Four estimates tested against bounds for the Bose–Hubbard model on a square

The bonds ⟨ij⟩ are 1–2, 1–4, 2–3, 3–4. N bosons have H = −Σ t(bᵢ†bⱼ + bⱼ†bᵢ) + Σ U nᵢ(nᵢ − 1)/2. On which side of the lowest eigenvalue E₀ do the usual estimates from three moments of a state φ fall?
  N = 5; t = 3; U = 8; φ is spread over all configurations

Bounds are rounded outwards (lower ones down, upper ones up), while estimates and Ritz values are rounded to the nearest. Percentages come from the rounded numbers as printed.

Use the symmetric wavefunction ψ of the N positions, labelled by the sites' occupations. A hop from a site with n bosons then carries a factor n. No off-diagonal element is positive, so by Perron–Frobenius some ground state is nonnegative and has every symmetry. Up to the site permutations (1 2 3 4) and (1 3), the amplitudes (with their weights) are ψ₁ on 5000 (4), ψ₂ on 4100 (40), ψ₃ on 4010 (20), ψ₄ on 3200 (80), ψ₅ on 3110 (160), ψ₆ on 3101 (80), ψ₇ on 3020 (40), ψ₈ on 2210 (240), ψ₉ on 2120 (120), ψ₁₀ on 2111 (240). The weight w counts the configurations that share an amplitude, times N!/Π nᵢ!. H is symmetric for the squared norm Σ wψ², and ⟨H⟩ = Σ wψ(Hψ)/Σ wψ². On the amplitudes, H acts as
  (Hψ)₁ = 80ψ₁ − 30ψ₂
  (Hψ)₂ = −3ψ₁ + 48ψ₂ − 3ψ₃ − 12ψ₄ − 12ψ₆
  (Hψ)₃ = −6ψ₂ + 48ψ₃ − 24ψ₅
  (Hψ)₄ = −6ψ₂ + 23ψ₄ − 6ψ₅ − 9ψ₈
  (Hψ)₅ = −3ψ₃ − 3ψ₄ + 24ψ₅ − 3ψ₆ − 3ψ₇ − 9ψ₈ − 9ψ₁₀
  (Hψ)₆ = −6ψ₂ − 6ψ₅ + 24ψ₆ − 18ψ₈
  (Hψ)₇ = −12ψ₅ + 32ψ₇ − 18ψ₉
  (Hψ)₈ = −3ψ₄ − 6ψ₅ − 6ψ₆ + 13ψ₈ − 6ψ₉ − 6ψ₁₀
  (Hψ)₉ = −6ψ₇ − 12ψ₈ + 16ψ₉ − 12ψ₁₀
  (Hψ)₁₀ = −6ψ₅ − 6ψ₈ − 6ψ₉ − 4ψ₁₀

φ = (1, 1, 1, 1, 1, 1, 1, 1, 1, 1) has Hφ = (50, 18, 18, 2, −6, −6, 2, −14, −14, −22) and H²φ = (3460, 708, 900, 100, 132, 36, 388, 100, 196, 292). Its means of H, H² and H³ are −10240/1024, 225280/1024, −778240/1024, so its energy is η = −10, with variance σ² = 120 and third central moment κ = 3840. In the span of φ and Hφ, the Ritz values are η + y ± √(y² + σ²) with y = κ/(2σ²), here 6 ± √(256 + 120) ≈ −13.391, 25.391, and φ's squared overlap with the lower state is p = [1 + y/√(y² + σ²)]/2 ≈ 0.913.

For any positive ψ, the lowest level is a weighted average of the entry-by-entry ratios Hψ/ψ, as the overlap of ψ with that nonnegative ground state shows. So the least ratio is a lower bound (Barta), while ⟨H⟩ is an upper bound. ψ = (3, 8, 12, 14, 27, 22, 23, 34, 41, 58) gives Hψ = (0, −93, −120, −194, −393, −294, −326, −488, −586, −844), with ratios of about 0, −11.625, −10, −13.86, −14.56, −13.36, −14.17, −14.35, −14.29, −14.55. The least gives E₀ ≥ −131/9 ≥ −14.5556, and ⟨H⟩ = (−29760 − 28800 − 217280 − 1697760 − 517440 − 299920 − 3982080 − 2883120 − 11748480)/(36 + 2560 + 2880 + 15680 + 116640 + 38720 + 21160 + 277440 + 201720 + 807360) ≤ −14.4217.

Hence −14.5556 ≤ E₀ ≤ −14.4217, a gap of 0.60% of the trial energy's depth below the best unsymmetrized configuration (at 8). Numerically (uncertified) E₀ ≈ −14.4248, so the lower bound has 98% of the slack.

Set against that enclosure, the estimates from φ (with the Ritz values and p unrounded) are
  Weinstein, η − σ: −20.954, below E₀
  Temple, η − σ²/(β − η) with the upper Ritz value for β: −13.391, above E₀
  Davidson, which multiplies the lower Ritz value's gain on η by 2 − p: −13.687, above E₀
  connected moments, η − σ⁴/κ: −13.750, above E₀
Temple's formula has returned the lower Ritz value, an upper bound: it needs a β that is at most the second level.